Glauber dynamics of the Ising ferromagnet in a field on the pyrochlore lattice

Every site of the pyrochlore lattice (each site has 6 neighbours) has a spin + or −. A configuration's weight has a factor 5/4 per bond with equal spins and 2 per +. At rate 1 each site is redrawn given the rest. Bound the generator's least nonzero decay rate Δ, for all large periodic systems whose sides are multiples of 6 cells.

All bounds and ranges are rounded outwards (lower limits down, upper ones up). The percentage width comes from the printed bounds.

Dobrushin's bound. A one-site difference between two coupled copies heals at rate 1. It spreads to a neighbour no faster than its influence, the total variation by which it changes that neighbour's law. So Δ ≥ 1 − Σ influence. Throughout, outside neighbours are treated as independent, even if shared or adjacent, which only adds cases. A site's law, as one neighbour (the partner) changes, with one row for each value of its odds:
other neighbours | odds +:− without the partner | P(+) if the partner is +, − | influence (decimals rounded up)
+++++ | 3125:512 | 15625/17673, 625/753 | 0.0542
++++− | 125:32 | 625/753, 25/33 | 200/2761
+++−− | 5:2 | 25/33, 2/3 | 1/11
++−−− | 8:5 | 2/3, 32/57 | 2/19
+−−−− | 128:125 | 32/57, 512/1137 | 800/7201
−−−−− | 2048:3125 | 512/1137, 8192/23817 | 0.1064
With the largest influences rounded up, 1 − (6·0.1111) gives Δ ≥ 0.3334.

Pairs. Minus the generator is a sum H of projectors hₓ = 1 − (conditional average over site x), which commute unless adjacent, so H² ≥ H + Σ{h,h′} over bonds. Also {h,h′} ≥ −c(h + h′), with c the two sites' maximal correlation given the rest. The largest distinct values:
their odds without each other | joint weights | c²
128:125, 128:125 | [[16384,12800], [12800,15625]] | 0.01234
So the largest c equals the largest influence, and this gains nothing on Dobrushin.

The coefficient of h may depend on the other sites, which h leaves alone. An exact check shows {h,h′} + ah + a′h′ ≥ 0 with these a, listed by the site's odds without its partner, for partner +, −:
3125:512 → 0.09, 0; 125:32 → 0.11, 0.01; 128:125 → 0.19, 0.07; 2048:3125 → 0.22, 0.09; 5:2 → 0.13, 0.03; 8:5 → 0.16, 0.04
Over its bonds, a site's a add up to 6·0.09 = 0.54 amid ++++++; 0 + 5·0.11 = 0.55 amid +++++−; 2·0.01 + 4·0.13 = 0.54 amid ++++−−; 3·0.03 + 3·0.16 = 0.57 amid +++−−−; 2·0.19 + 4·0.04 = 0.54 amid ++−−−−; 5·0.07 + 0.22 = 0.57 amid +−−−−−; 6·0.09 = 0.54 amid −−−−−−. The largest possible sum is 0.57, so Δ ≥ 0.43.

Clusters. A semidefinite program shares the products in H² among the bonds and the connected sets of k sites, so that each set's Σb{h,h′} + Σah is ≥ 0 for every boundary. Then Δ ≥ 1 − Σa, summed over the sets that contain a site.
k | shapes | boundary cases | Δ ≥ (each a constant) | Δ ≥ (each a depends on the neighbours) | unknowns in the latter | seconds
2 | 1 | 21 | 0.3334 | 0.475 | 12 | 0.03
3 | 2 | 161 | 0.348 | 0.495 | 57 | 0.2
4 | 3 | 881 | 0.350 | 0.509 | 125 | 8
Without the positive products of non-neighbours, k = 4 gives 0.494.

Upper bound. Δ ≤ ⟨H²⟩/⟨H⟩ for any test function. Take Σεₓuₓ, with u = 1, −1 on +, − and ε of one sign. With dₓ = hₓuₓ, the ratio is 1 + 2Σ_bonds Re(ε*ε′)⟨dd′⟩/Σ_sites |ε|²⟨d²⟩. Each average lies between its extremes over all boundary conditions of a surrounding patch:
patch | ⟨d²⟩ | ⟨dd′⟩ | Δ ≤
10 sites (0.02 s) | 0.549 to 0.792 | −0.0736 to −0.0377 | 0.715
14 sites (0.03 s) | 0.556 to 0.761 | −0.0685 to −0.0386 | 0.696
20 sites (0.5 s) | 0.566 to 0.708 | −0.0625 to −0.0396 | 0.665
Per cell, the last is 1 + (−24·0.0396)/(4·0.708). So 0.509 ≤ Δ ≤ 0.665, a width of 23% of the upper bound.